Counting the vibrational levels of ¹³³Cs⁺–²⁰Ne

Let ρ = r/(3.4 Å) > 0 be the scaled separation in ¹³³Cs⁺–²⁰Ne, and u = 1/ρ. Without rotation, in cm⁻¹,

H = −B d²/dρ² + V, B = 0.08391, V = −316u⁴ + 939u⁶ − 2577u⁸ + 2450u¹⁰ − 802u¹² + 102u¹⁴.

B belongs to the reduced mass 17.38 daltons. V was fitted to counterpoise-corrected CCSD(T) energies in a diffuse triple-zeta basis from 2.9 to 6.4 Å (rms error 0.2% of the depth), so its coefficients are not the true long-range constants. The rounded numbers define H, whose continuum starts at 0.

Bound the number N of negative eigenvalues, and the scattering length of this model. All claims are about this model, not about experiment.

Bounds on the scattering length, and figures marked "at least" or "at most", are rounded outwards (lower ones down, upper ones up).

The substitution ψ(ρ) = ρφ(u) turns ⟨H⟩/B into ∫(φ′² + qφ²)du, where bound states have φ(0) = 0, and

q = V/(Bu⁴) ≈ −3766 + 11190u² − 30710u⁴ + 29200u⁶ − 9558u⁸ + 1216u¹⁰.

The long tail is now a finite well, since q ≥ 0 beyond u ≈ 1.13163. Bargmann's bound is the integral of u|q| over that well, about 2411.3 − 4587.82 + 10749.09 − 9815.04 + 3291.53 − 446.74 = 1602.32, so N ≤ 1602.

The curve Au⁶ − Cu⁴ is solvable at zero energy, by u·exp(−√(A/B)u²/2) times Laguerre polynomials, and gains a level each time C/√(AB) passes 3, 7, 11, …. It lies under V for A = 260 and C = 472.3, as 156.3 + 679u² − 2577u⁴ + 2450u⁶ − 802u⁸ + 102u¹⁰ ≥ 0. Then C/√(AB) = 101.12, so N ≤ 25.

By Sturm's oscillation theorem, N is the number of nodes of the solution of φ″ = qφ that decays into the repulsive wall; it need not vanish at u = 0. Enclose q between staircases and integrate from a point beyond which q ≥ 0. The higher staircase, started with φ = 0, raises H and can only lose nodes. The lower one, started with φ′ = 0, can only gain them. On 5 steps of 0.23, with the phase 0.23√(−q) of each step in units of π:

u | q at most | phase | nodes so far | q at least | phase | nodes so far
1.15 to 0.92 | 540 | – | 0 | −2970 | 3.99 | 4
0.92 to 0.69 | −2700 | 3.80 | 4 | −3070 | 4.06 | 8
0.69 to 0.46 | −2450 | 3.62 | 7 | −2710 | 3.81 | 12
0.46 to 0.23 | −2510 | 3.67 | 11 | −3260 | 4.18 | 16
0.23 to 0 | −3250 | 4.17 | 15 | −3770 | 4.50 | 21

These staircases give 15 ≤ N ≤ 21. Once the two counts agree, no level crosses zero between the staircases, and the scattering length −3.4φ′(0)/φ(0) Å lies between theirs. Starting from u = 1.3:

steps | N | scattering length (Å) | time
16 | 18 to 19 | no bound | 60 ms
64 | 18 to 19 | no bound | 200 ms
256 | 18 to 19 | no bound | 20 ms
1024 | 19 | [1714, 8611] | 60 ms
4096 | 19 | [2466, 3418] | 200 ms
16384 | 19 | [2754, 2985] | 900 ms
65536 | 19 | [2836, 2895] | 3.8 s

So ¹³³Cs⁺–²⁰Ne has exactly 19 vibrational levels in this model. Bargmann's integral is 84.3 times that, and the solvable curve has 6 too many. The semiclassical count, the integer part of ∫√(−q)du/π + 1/4 = 19.024, is right. Gribakin and Flambaum's estimate of the length is −208.649 tan 18.5237306π = 2793.5 Å, which is too low by at least 42 Å. Some other isotopes, with 65536 steps:

pair | B | semiclassical | N | scattering length (Å)
¹³³Cs⁺–²¹Ne | 0.08043 | 19.43 | 19 | [51.00, 51.35]
¹³³Cs⁺–²²Ne | 0.07728 | 19.81 | 19 | [−324.7, −323.6]

Gaps and ratios use the printed bounds unless stated. Intermediate decimals and uncertified values are each rounded from full precision.